Necessary and sufficient conditions for the finite-range well r³(1 − r⁴) to bind

In the continuum in three dimensions, H = −∇² − g v(r) (ħ = 1, mass ½), with v(r) = r³(1 − r⁴) for r < 1 and v = 0 beyond. For angular momenta ℓ = 0, 1, 3, 5, 6, 7 and 10, bound the coupling at which the first bound state appears.

Bounds and their coefficients are rounded outwards (lower bounds down, sufficient couplings up). The table of lower bounds and the errors come from the printed numbers.

With t = ln r and λ = ℓ + ½, a sector binds exactly when some w(t), which stands for √r times the radial function, has ∫(w′² + λ²w²) dt < g∫q w² dt, where q = r²v. Hölder's inequality and the sharp Sobolev inequality on the line then require g^p I(p) ≥ C(2λ)^(2p−1), with I(p) = ∫q^p dt and C = p^p Γ(p)²/((p − 1)^(p−1) Γ(2p)) (Glaser–Martin–Grosse–Thirring). p = 1 is Bargmann's condition.

I(1) = ∫₀¹ [r⁴ − r⁸] dr = 1/5 − 1/9 = 4/45 ≈ 0.0888889, so g ≥ 45λ/2
I(5/4) ≈ 0.0528949, so g ≥ 27.078λ^(6/5)
I(3/2) ≈ 0.0323424, so g ≥ 25.157λ^(4/3)
I(2) = ∫₀¹ [r⁹ − 2r¹³ + r¹⁷] dr = 1/10 − 1/7 + 1/18 = 4/315 ≈ 0.0126984, so g ≥ 20.493λ^(3/2)
I(3) = ∫₀¹ [r¹⁴ − 3r¹⁸ + 3r²² − r²⁶] dr = 1/15 − 3/19 + 3/23 − 1/27 = 128/58995 ≈ 0.00216968, so g ≥ 14.915λ^(5/3)
I(4) = ∫₀¹ [r¹⁹ − 4r²³ + 6r²⁷ − 4r³¹ + r³⁵] dr = 1/20 − 1/6 + 3/14 − 1/8 + 1/36 = 1/2520 ≈ 0.000396825, so g ≥ 12.157λ^(7/4)
I(6) = ∫₀¹ [r²⁹ − 6r³³ + 15r³⁷ − 20r⁴¹ + 15r⁴⁵ − 6r⁴⁹ + r⁵³] dr = 1/30 − 3/17 + 15/38 − 10/21 + 15/46 − 3/25 + 1/54 = 512/35102025 ≈ 0.00001458605, so g ≥ 9.5450λ^(11/6)
p → ∞ is Hardy's bound. q peaks at r ≈ 0.863, where dq/dr = 5r⁴ − 9r⁸ vanishes, and q ≤ 0.21318 gives g ≥ 4.6908λ².

The resulting lower bounds on g are:
ℓ | p = 1 | 5/4 | 3/2 | 2 | 3 | 4 | 6 | ∞
0 | 11.2 | 11.78 | 9.98 | 7.24 | 4.69 | 3.61 | 2.67 | 1.17
1 | 33.7 | 44.0 | 43.1 | 37.6 | 29.3 | 24.7 | 20.0 | 10.5
3 | 78.7 | 121 | 133.6 | 134.1 | 120 | 108 | 94.8 | 57.4
5 | 123 | 209 | 244 | 264.3 | 255 | 240 | 217 | 141
6 | 146 | 255 | 305 | 339 | 337 | 321 | 295 | 198
7 | 168 | 303 | 369 | 420 | 428 | 413 | 383 | 263
10 | 236 | 455 | 578 | 697 | 750 | 744 | 711 | 517

Martin's s-wave condition is g² ∫v dr ∫r²v dr ≥ 1. Here ∫v dr = 1/4 − 1/8 = 1/8 = 0.125 and ∫r²v dr = 1/6 − 1/10 = 1/15 ≈ 0.0666667, so g ≥ 10.9.

Any trial w gives a sufficient coupling, the left side's integral over the right's. Calogero's has a kink at r = R, and the Sobolev optimizers are smooth.
ℓ = 0: √min(r/R, R/r) with R = 0.78 gives 1/0.076112, or 13.14. √sech(ln(r/0.74)) gives (3π/8)/0.0868193, or 13.57.
ℓ = 1: min(r/R, R/r)^(3/2) with R = 0.8 gives 3/0.058971, or 50.9. √sech(3 ln(r/0.77)) gives (9π/8)/0.0768531, or 45.99.
ℓ = 3: min(r/R, R/r)^(7/2) with R = 0.81 gives 7/0.040294, or 174. sech(7 ln(r/0.79)/2) gives (28/3)/0.0657054, or 142.1.
ℓ = 5: min(r/R, R/r)^(11/2) with R = 0.83 gives 11/0.030380, or 363. sech(11 ln(r/0.81)/2) gives (44/3)/0.0533917, or 274.7.
ℓ = 6: min(r/R, R/r)^(13/2) with R = 0.83 gives 13/0.026979, or 482. sech(13 ln(r/0.81)/2) gives (52/3)/0.0485363, or 357.2.
ℓ = 7: min(r/R, R/r)^(15/2) with R = 0.84 gives 15/0.024230, or 620. sech²(15 ln(r/0.81)/4) gives 24/0.0534975, or 448.7.
ℓ = 10: min(r/R, R/r)^(21/2) with R = 0.85 gives 21/0.018462, or 1138. sech²(21 ln(r/0.82)/4) gives (168/5)/0.0435738, or 771.2.

A validated node count gives the true thresholds, and relative errors are measured from the middle of its interval. The table has them for the better upper bound and for the best finite p above. Its last columns share out the latter's loss, unless that is negligible, between the two inequalities, in the true state (uncertified).
ℓ | between | upper bound's error | p | its error | Hölder's share | Sobolev's
0 | 12.575 and 12.576 | 4.5% | 5/4 | 6.3% | 81% | 19%
1 | 45.380 and 45.381 | 1.3% | 5/4 | 3.0% | 82% | 18%
3 | 140.14 and 140.15 | 1.4% | 2 | 4.3% | 80% | 20%
5 | 272.62 and 272.63 | 0.76% | 2 | 3.1% | 81% | 19%
6 | 352.83 and 352.84 | 1.2% | 2 | 3.9% | 76% | 24%
7 | 442.33 and 442.34 | 1.4% | 3 | 3.2% | 74% | 26%
10 | 766.44 and 766.45 | 0.62% | 3 | 2.1% | 78% | 22%